Weighted cluster bounds for the periodic Anderson model on the tetrahelix at n = 9/5

Spin-½ electrons move on an infinite one-dimensional lattice. Each site i also has a second orbital, labelled i′. The bonds are of three types:
  α (first neighbours): j–(j+1), with t = 1
  β (second neighbours): j–(j+2), with t = 0.5
  γ (third neighbours): j–(j+3), with t = 1
Each site has six bonds.

  H = −Σ_bonds t T_ij + Σ_sites [U₂ d_i′ + ε′ n_i′ − v T_ii′],

with T_ij = Σ_σ (c†_iσ c_jσ + h.c.), n_i = n_i↑ + n_i↓ and d_i = n_i↑ n_i↓. Here U₂ = 4, ε′ = −2 and v = 2. There are n = 9/5 electrons per site, and e is the ground-state energy per site. How well do clusters of 2 to 4 sites, and stars, bound e from below?

Bounds are rounded outwards (lower ones down, upper ones up), and levels are rounded down unless marked “about”. Unless stated otherwise, gaps and percentages come from the printed numbers.

Single bonds. Sharing each site's terms equally among its bonds writes H − μ Σ (n_i + n_i′), with μ = −1.4, as a sum of two-site operators h.
  α, 1 per cell: h = −T_12 − (1/3)(T_11′ + T_22′) + (2/3)(d_1′ + d_2′) − 0.1(n_1′ + n_2′) + (7/30)(n_1 + n_2). With N = 0 to 8 electrons the lowest levels are 0, −13/30 − (1/3)√2 ≥ −0.9048, −1.8045, −1.9555, −1.9526, −1.4888, −0.8712, 29/30 − (1/3)√2 ≥ 0.4952 and 28/15.
  β, 1 per cell: h = −0.5 T_12 − (1/3)(T_11′ + T_22′) + (2/3)(d_1′ + d_2′) − 0.1(n_1′ + n_2′) + (7/30)(n_1 + n_2). The levels are 0, −11/60 − (1/12)√17 ≥ −0.5270, −1.0276, −1.1798, −1.1419, −0.7131, −0.0943, 73/60 − (1/12)√17 ≥ 0.8730 and 28/15.
  γ, 1 per cell: the same h as α.
A cell has ⟨Σ (n_i + n_i′)⟩ = 1.8, so e ≥ −1.9555 − 1.1798 − 1.9555 − 1.4 × 1.8 = −7.6108.

Stars. Give each site its own terms, with μ = −0.5, and half of each of its bonds. Its neighbours then enter through a single orbital 2, with hopping ½√(Σt²).
  Σt² = 4 × 1² + 2 × 0.5², so h = −√1.125 T_12 − 2 T_11′ + 4 d_1′ − 1.5 n_1′ + 0.5 n_1, with lowest levels 0, −2.8524, −4.7463, −4.7553, −4.5476, −1.8215 and 2 for N = 0 to 6.
So e ≥ −4.7553 − 0.5 × 1.8 = −5.6553.

Upper bounds come from trial states. Uncorrelated sites, filled at random so as to minimize just the on-site terms, have energy about −4.7457. A Hartree–Fock state in a tripled cell (local spins up to 0.17 per orbital, hardly any net spin, orbital occupations that differ by up to 0.09 on equivalent sites) gives e ≤ −5.2761. Matrix-product states of bond dimension 16, 40 and 100 give e ≤ −5.2428, −5.3547 and −5.4040. A gap is the distance from a lower bound to −5.4040, relative to the energy −4.7457 + 5.4040 = 0.6583 gained over the uncorrelated sites.

Anderson's clusters. Averaging a ground state over the lattice's symmetries keeps its energy and gives equivalent terms equal means. So if a cluster operator h has the same total coefficient, for each type of term, as one cell of H − μ Σ (n_i + n_i′), then e − 1.8μ = ⟨h⟩, which is at least the lowest level λ of h over all sectors of particle number and Sᶻ. Each bound has its own best μ, and a cluster's means refer to a mixture of the lowest states of h with the right density. The table gives the lower bound on e when each total is shared equally, and when the shares are optimized.
row | sites | shape | bonds | largest sector | equal weights | optimized | gap | seconds
(a) | 0 1 3 | triangle | 1α 1β 1γ | 400 | −6.4298 | −6.3618 | 145% | 0.3
(b) | 0 1 2 3 | complete graph | 3α 2β 1γ | 4900 | −6.1708 | −5.9719 | 86% | 7
No row reaches the star bound.

Number the sites as listed, from 1. Row (a) has bonds α 12, β 23, γ 13. In its certificate, at μ = −0.71, h is the sum over rows of the coefficient times the average of the operators.
operators | equal share | mean at equal shares (uncertified) | optimized coefficient, rounded
T_ii′, total −2:
  T_11′ | 1/3 | 0.93 | −1.05
  T_22′ | 1/3 | 1.31 | −0.48
  T_33′ | 1/3 | 1.31 | −0.47
d_i′, total 4:
  d_1′ | 1/3 | 0.08 | 2.01
  d_2′ | 1/3 | 0.13 | 1
  d_3′ | 1/3 | 0.13 | 0.99
n_i′, total −1.29:
  n_1′ | 1/3 | 0.94 | −0.69
  n_2′ | 1/3 | 0.96 | −0.3
  n_3′ | 1/3 | 0.96 | −0.3
n_i, total 0.71:
  n_1 | 1/3 | 0.84 | 0.48
  n_2 | 1/3 | 0.85 | 0.12
  n_3 | 1/3 | 0.85 | 0.11
The terms that leave no choice add −T_12 − 0.5 T_23 − T_13.
With 0, 1, 2, … electrons the lowest levels are about 0.00, −1.90, −3.72, −4.36, −4.85, −5.085, −5.083, −4.56, −3.81, −2.75, −1.62, 0.50, 2.84. The proved minimum gives e ≥ −5.0852 − 0.71 × 1.8 = −6.3632. A separate certificate, not shown, has less rounded coefficients, and its own minimum over all particle numbers gives −6.3618. Equal weights let ⟨T_33′⟩ exceed ⟨T_11′⟩ by 0.38, and the optimum brings both to about 1.16.

Reweighting (a) gains 0.0680, or 6.6% of its gap at equal weights. By the unrounded bounds of separate runs, reweighting only T_ii′ gives 72% of that gain, only d_i′ gives 9% and only n_i′ with n_i gives 1%. Reweighting all but T_ii′ gives 17%, all but d_i′ gives 90% and all but n_i′ with n_i gives 74%.

The gap 0.9578 of (a) splits among the terms of H by the difference of their uncertified means:
term | coefficient per site | mean in the bound | in the best trial state | part of the gap
T_ii′ | −2 | 1.158 | 1.567 | −0.818
T_ij on α bonds | −1 | 1.057 | 0.479 | 0.578
T_ij on β bonds | −0.5 | 0.860 | 0.134 | 0.363
T_ij on γ bonds | −1 | 1.057 | 0.404 | 0.653
d_i′ | 4 | 0.110 | 0.135 | 0.100
n_i′ | −2 | 0.971 | 0.930 | 0.082

Result: −5.6553 ≤ e ≤ −5.4040, a gap of 38%. The lower bound comes from the stars, as worked above. The best mean-field energy found, −5.2761, is too high by 0.1279 to 0.3792.